Ground-state bootstrap of coupled anharmonic modes

On the whole of ℝ², with ħ = 1, H = ½(p_x² + p_y²) + V and
  V = 2x² + x⁴ + 0.5y² + 0.25y⁴ − 0.5x²y² + 0.25x³.
Bound the ground energy E₀ on both sides.

Bounds, including derived ones, are rounded outwards (lower ones down, upper ones up). Widths, growth factors and percentages come from the printed numbers, and keep two significant digits.

The ground state is invariant under y → −y. The partial derivatives of V are
  V_x = 4x³ − xy² + 0.75x² + 4x
  V_y = −x²y + y³ + y
Stationarity, ⟨[H, O]⟩ = 0, gives
  O = xp_x: ⟨p_x²⟩ = 4⟨x⁴⟩ − ⟨x²y²⟩ + 0.75⟨x³⟩ + 4⟨x²⟩
  O = yp_y: ⟨p_y²⟩ = −⟨x²y²⟩ + ⟨y⁴⟩ + ⟨y²⟩
  O = p_x: 4⟨x³⟩ − ⟨xy²⟩ + 0.75⟨x²⟩ + 4⟨x⟩ = 0
So E₀ = ⟨ε⟩, with ε = 3x⁴ − 1.5x²y² + 0.75y⁴ + 0.625x³ + 4x² + y².

Every state has ⟨O†O⟩ ≥ 0, and the ground state also has ⟨O†[H, O]⟩ ≥ 0, as O cannot lower its energy. For O = ∂_x + W, with a polynomial W, these are ⟨P⟩ ≥ 0 and ⟨N⟩ ≥ 0, where
  P = xV_x + W² − W_x, N = ½V_xx − 2WV_x + 0.5|∇W|², and likewise in the other variables.

From below:
  O = ∂_x + 2.1x + 0.1x²: P₁ = 4.01x⁴ − x²y² + 1.17x³ + 8.41x² − 0.2x − 2.1
  O = ∂_y + 1.1y: P₂ = −x²y² + y⁴ + 2.21y² − 1.1
  ε − 0.5P₁ − 0.5P₂ = 0.995x⁴ − 0.5x²y² + 0.25y⁴ + 0.04x³ − 0.205x² − 0.105y² + 0.1x + 1.6
This equals 1.495 + vᵀGv, where the positive pivots of G's Gaussian elimination show that it is a sum of squares:
  v = (y², x², x, 1), G = [0.25, −0.25, 0, −0.0525; −0.25, 0.995, 0.02, −0.16; 0, 0.02, 0.115, 0.05; −0.0525, −0.16, 0.05, 0.105], pivots ≈ 0.25, 0.75, 0.11, 0.0063
Hence E₀ ≥ 1.495.

From above:
  O = ∂_x + 2.6x: N₃ = −20.8x⁴ + 5.2x²y² − 3.9x³ − 14.8x² − 0.5y² + 0.75x + 5.38
  O = ∂_y + 1.6y: N₄ = 3.2x²y² − 3.2y⁴ − 0.5x² − 1.7y² + 1.78
  −ε − 0.23N₃ − 0.37N₄ + 0.02V_x = 1.784x⁴ − 0.88x²y² + 0.434y⁴ + 0.352x³ − 0.02xy² − 0.396x² − 0.256y² − 0.0925x − 1.896
This equals −2.04 + vᵀGv:
  v = (y², x², x, 1), G = [0.434, −0.44, −0.01, −0.128; −0.44, 1.784, 0.176, −0.22; −0.01, 0.176, 0.044, −0.04625; −0.128, −0.22, −0.04625, 0.144], pivots ≈ 0.43, 1.3, 0.023, 0.013
Hence E₀ ≤ 2.04.

Give weight 1 to x and y and weight 2 to each momentum. Both conditions, for all O up to a total weight, and stationarity, for products of two such O, form a semidefinite program in the moments. Its least and greatest ⟨H⟩ bound E₀, and its duals are checked exactly. The width between the bounds is relative to the zero-point energy, E₀ − min V ≈ 1.72.

constraints | free moments | lower | upper | width | seconds
⟨V⟩ with position moments only | 8 | −0.0001 | none | — | 0.02
weight 2, without ⟨O†[H, O]⟩ ≥ 0 | 7 | 1.55 | none | — | 0.03
weight 2 (8 operators) | 10 | 1.55 | 2.02 | 0.27 | 0.04
weight 3 (16 operators) | 20 | 1.72264 | 1.735 | 0.0072 | 0.07
weight 4 (30 operators) | 30 | 1.7234190 | 1.723518 | 5.8×10⁻⁵ | 0.2
weight 5 (50 operators) | 48 | 1.72342263 | 1.72342270 | 4.1×10⁻⁸ | 0.8

Trial states give E₀ ≤ 1.72406 (Hartree product) and E₀ ≤ 1.72342265 (44 oscillator states a variable). The bootstrap's upper bound passes the first at weight 4.

With constraints left out at weight 4, each bound's distance from the opposite end of the best interval, [1.72342263, 1.72342265], grows by the factor in brackets:

restriction | lower | upper
momenta appear in no product | 1.7205 (×800) | 2.02 (×3100)
no product of two momenta | 1.723396 (×7.3) | 1.72354 (×1.2)
no O above weight 2 mixes variables | 1.72272 (×190) | 1.7260 (×27)
⟨O†O⟩ only without momenta | 1.40 (×89000) | 1.742 (×190)
no O of weight 4 acts on y | 1.72293 (×130) | 1.7296 (×65)

The same constraints bound other means. The further columns are uncertified.

mean of | certified at weight 4 | a loose optimum at weight 2, without ⟨O†[H, O]⟩ ≥ 0 | Hartree product state
x | [−0.02448, −0.02444] | −0.028 | −0.024
x² | [0.20642, 0.20649] | 0.24 | 0.21
y² | [0.37138, 0.37166] | 0.45 | 0.37
x²y² | [0.07925, 0.07936] | 0.11 | 0.077
x⁴ | [0.12171, 0.12181] | 0.057 | 0.12
p_x² | [1.22097, 1.22111] | 1.06 | 1.22

O = y + 0.02x²y − 0.04y³ has zero mean, ⟨O[H, O]⟩ ≤ 0.4623 and ⟨O²⟩ ≥ 0.3444, so E₁ − E₀ ≤ 1.343 (diagonalization gives 1.341). A Gaussian with variances 0.2 and 0.36, centred at (−0.03, 0), gives E₀ ≤ 1.73164, above the best upper bound by 0.48% of the zero-point energy. The harmonic approximation min V + ½Σω, with min V ≈ 0 and ω ≈ 1, 2, gives 1.5, which is provably too low.